Checking a proposed bound for a cluster–Ising model on a pentagon

Each site has a spin ½ with Pauli matrices X, Y, Z, and a string is a product of these. A bound on the lowest eigenvalue E₀ is claimed by adding the numbered lines. Is the proof sound, and is the claim true?
  (a) H = −3X₁Z₂Z₅ − 3Z₁X₂Z₃ − 3Z₂X₃Z₄ − 3Z₃X₄Z₅ − 3Z₁Z₄X₅ + X₁X₂ + X₁X₅ + X₂X₃ + X₃X₄ + X₄X₅
    (1) X₁X₂ − 3Z₁X₂Z₃ − 3Z₂X₃Z₄ ≥ −√19, as these anticommute
    (2) X₂X₃ ≥ −1
    (3) X₃X₄ − 3Z₁Z₄X₅ ≥ −√10, as these anticommute
    (4) X₁X₅ − 3X₁Z₂Z₅ ≥ −√10, as these anticommute
    (5) X₄X₅ − 3Z₃X₄Z₅ ≥ −√10, as these anticommute
    Claim: E₀ ≥ −1 − 3√10 − √19
  (b) H = −X₁Z₂Z₅ − Z₁X₂Z₃ − Z₂X₃Z₄ − Z₃X₄Z₅ − Z₁Z₄X₅ + Y₁Y₂ + Y₁Y₅ + Y₂Y₃ + Y₃Y₄ + Y₄Y₅
    (1) Y₁Y₂ − Z₂X₃Z₄ ≥ −√2, as these anticommute
    (2) −Z₁X₂Z₃ + Y₁Y₅ ≥ −1, as when one string is ±1 the rest have mean 0
    (3) Y₂Y₃ − Z₃X₄Z₅ ≥ −1, as when one string is ±1 the rest have mean 0
    (4) Y₃Y₄ − Z₁Z₄X₅ ≥ −1, as when one string is ±1 the rest have mean 0
    (5) −X₁Z₂Z₅ + Y₄Y₅ ≥ −√2, as these anticommute
    Claim: E₀ ≥ −3 − 2√2
  (c) H = −X₁Z₂Z₅ − Z₁X₂Z₃ − Z₂X₃Z₄ − Z₃X₄Z₅ − Z₁Z₄X₅ − X₁X₂ − X₁X₅ − X₂X₃ − X₃X₄ − X₄X₅
    (1) −X₁X₂ − Z₁X₂Z₃ ≥ −√2, as these anticommute
    (2) −X₂X₃ − Z₂X₃Z₄ ≥ −√2, as these anticommute
    (3) −X₃X₄ − Z₁Z₄X₅ ≥ −√2, as these anticommute
    (4) −X₁X₅ − X₁Z₂Z₅ ≥ −√2, as these anticommute
    (5) −X₄X₅ − Z₃X₄Z₅ ≥ −√2, as these anticommute
    Claim: E₀ ≥ −5√2

Proved bounds are rounded outwards (lower ones down, upper ones up). Percentages come from the rounded numbers as printed.

(a) Line by line:
(1) Z₁X₂Z₃ and Z₂X₃Z₄ commute, and leave the cross term 2(−3Z₁X₂Z₃)(−3Z₂X₃Z₄) = 18Z₁Y₂Y₃Z₄. The square is 19 + 18Z₁Y₂Y₃Z₄, so the minimum is −√37, not −√19.
(2) (X₂X₃)² = 1, so the minimum is −1.
(3) (X₃X₄ − 3Z₁Z₄X₅)² = 10, so the minimum is −√10.
(4) (X₁X₅ − 3X₁Z₂Z₅)² = 10, so the minimum is −√10.
(5) (X₄X₅ − 3Z₃X₄Z₅)² = 10, so the minimum is −√10.
The left sides add up to H. With line (1) corrected, the argument proves only E₀ ≥ −√37 − 1 − √10 − √10 − √10 = −1 − 3√10 − √37 ≥ −16.5696, against the claimed −1 − 3√10 − √19 ≈ −14.8457.

For an upper bound, take the state with Z₁X₂Z₃ = Z₂X₃Z₄ = Z₁Z₄X₅ = X₁Z₂Z₅ = Z₃X₄Z₅ = 1. Only products of the fixed strings have nonzero means, so ⟨X₁X₂⟩ = ⟨X₁X₅⟩ = ⟨X₂X₃⟩ = ⟨X₃X₄⟩ = ⟨X₄X₅⟩ = 0. This gives ⟨H⟩ = −3 − 3 − 3 − 3 − 3 = −15. That is below the claimed bound, so the claim is false.

Hence −16.5696 ≤ E₀ ≤ −15, a gap of 10% of the trial energy's depth below the spectrum's mean (at 0). Numerically (uncertified) E₀ ≈ −15.2111, so the lower bound has 87% of the slack.

(b) Line by line:
(1) (Y₁Y₂ − Z₂X₃Z₄)² = 2, so the minimum is −√2.
(2) (−Z₁X₂Z₃ + Y₁Y₅)² = 2, so the minimum is −√2, not −1. It is reached where no one string is ±1.
(3) (Y₂Y₃ − Z₃X₄Z₅)² = 2, so the minimum is −√2, not −1. It is reached where no one string is ±1.
(4) (Y₃Y₄ − Z₁Z₄X₅)² = 2, so the minimum is −√2, not −1. It is reached where no one string is ±1.
(5) (−X₁Z₂Z₅ + Y₄Y₅)² = 2, so the minimum is −√2.
The left sides add up to H. With lines (2), (3) and (4) corrected, the argument proves only E₀ ≥ −√2 − √2 − √2 − √2 − √2 = −5√2 ≥ −7.0711, against the claimed −3 − 2√2 ≈ −5.8284.

For an upper bound, start from the state with Z₁X₂Z₃ = Z₂X₃Z₄ = Z₁Z₄X₅ = X₁Z₂Z₅ = Z₃X₄Z₅ = 1. With c = cos θ and s = sin θ, U = exp(iθG/2) has U†PU = cP + i·sPG if P anticommutes with G. Apply U in turn for
  G = Z₂X₃X₄Y₅, c₁ = 15/17, s₁ = −8/17
  G = X₁Y₂Z₄X₅, c₂ = 15/17, s₂ = −8/17
  G = Z₁X₂X₃Y₄, c₃ = 15/17, s₃ = −8/17
  G = Y₂X₃X₄Z₅, c₄ = 15/17, s₄ = −8/17
Only products of the fixed strings have nonzero means in the starting state, so ⟨X₁Z₂Z₅⟩ = c₁c₄ = 225/289, ⟨Z₁X₂Z₃⟩ = c₃ = 15/17, ⟨Z₂X₃Z₄⟩ = c₁c₂ = 225/289, ⟨Z₃X₄Z₅⟩ = c₄ = 15/17, ⟨Z₁Z₄X₅⟩ = c₂c₃ = 225/289, ⟨Y₁Y₂⟩ = s₂ = −8/17, ⟨Y₁Y₅⟩ = s₁s₂s₃s₄ = 4096/83521, ⟨Y₂Y₃⟩ = s₄ = −8/17, ⟨Y₃Y₄⟩ = s₃ = −8/17, ⟨Y₄Y₅⟩ = s₁ = −8/17. This gives ⟨H⟩ = −225/289 − 15/17 − 225/289 − 15/17 − 225/289 − 8/17 + 4096/83521 − 8/17 − 8/17 − 8/17 ≤ −5.9336. That is below the claimed bound, so the claim is false.

Hence −7.0711 ≤ E₀ ≤ −5.9336, a gap of 19% of the trial energy's depth below the spectrum's mean (at 0). Numerically E₀ ≈ −6.1554, so the lower bound has 81% of the slack.

(c) Line by line:
(1) (−X₁X₂ − Z₁X₂Z₃)² = 2, so the minimum is −√2.
(2) (−X₂X₃ − Z₂X₃Z₄)² = 2, so the minimum is −√2.
(3) (−X₃X₄ − Z₁Z₄X₅)² = 2, so the minimum is −√2.
(4) (−X₁X₅ − X₁Z₂Z₅)² = 2, so the minimum is −√2.
(5) (−X₄X₅ − Z₃X₄Z₅)² = 2, so the minimum is −√2.
The left sides add up to H. So the proof is sound, and E₀ ≥ −5√2 ≥ −7.0711.

For an upper bound, start from the state with Z₁X₂Z₃ = Z₂X₃Z₄ = Z₁Z₄X₅ = X₁Z₂Z₅ = Z₃X₄Z₅ = 1. Apply U in turn for
  G = Y₂Z₅, c₁ = 24/25, s₁ = −7/25
  G = Z₃Y₅, c₂ = 24/25, s₂ = −7/25
  G = Y₃Z₅, c₃ = 24/25, s₃ = −7/25
  G = Z₂Y₅, c₄ = 40/41, s₄ = −9/41
Then ⟨X₁Z₂Z₅⟩ = c₁c₂c₄ = 4608/5125, ⟨Z₁X₂Z₃⟩ = c₁c₃c₄ = 4608/5125, ⟨Z₂X₃Z₄⟩ = c₁c₂c₃ = 13824/15625, ⟨Z₃X₄Z₅⟩ = c₂c₃c₄ = 4608/5125, ⟨Z₁Z₄X₅⟩ = c₁c₂c₃c₄ = 110592/128125, ⟨X₁X₂⟩ = −s₁c₄ = 56/205, ⟨X₁X₅⟩ = −c₁c₂s₄ = 5184/25625, ⟨X₂X₃⟩ = 0, ⟨X₃X₄⟩ = −c₂s₃ = 168/625, ⟨X₄X₅⟩ = −s₂c₃c₄ = 1344/5125. This gives ⟨H⟩ = −4608/5125 − 4608/5125 − 13824/15625 − 4608/5125 − 110592/128125 − 56/205 − 5184/25625 − 168/625 − 1344/5125 ≤ −5.4517.

Hence −7.0711 ≤ E₀ ≤ −5.4517, a gap of 30% of the trial energy's depth below the spectrum's mean (at 0). Numerically E₀ ≈ −6.0000, so the lower bound has 66% of the slack.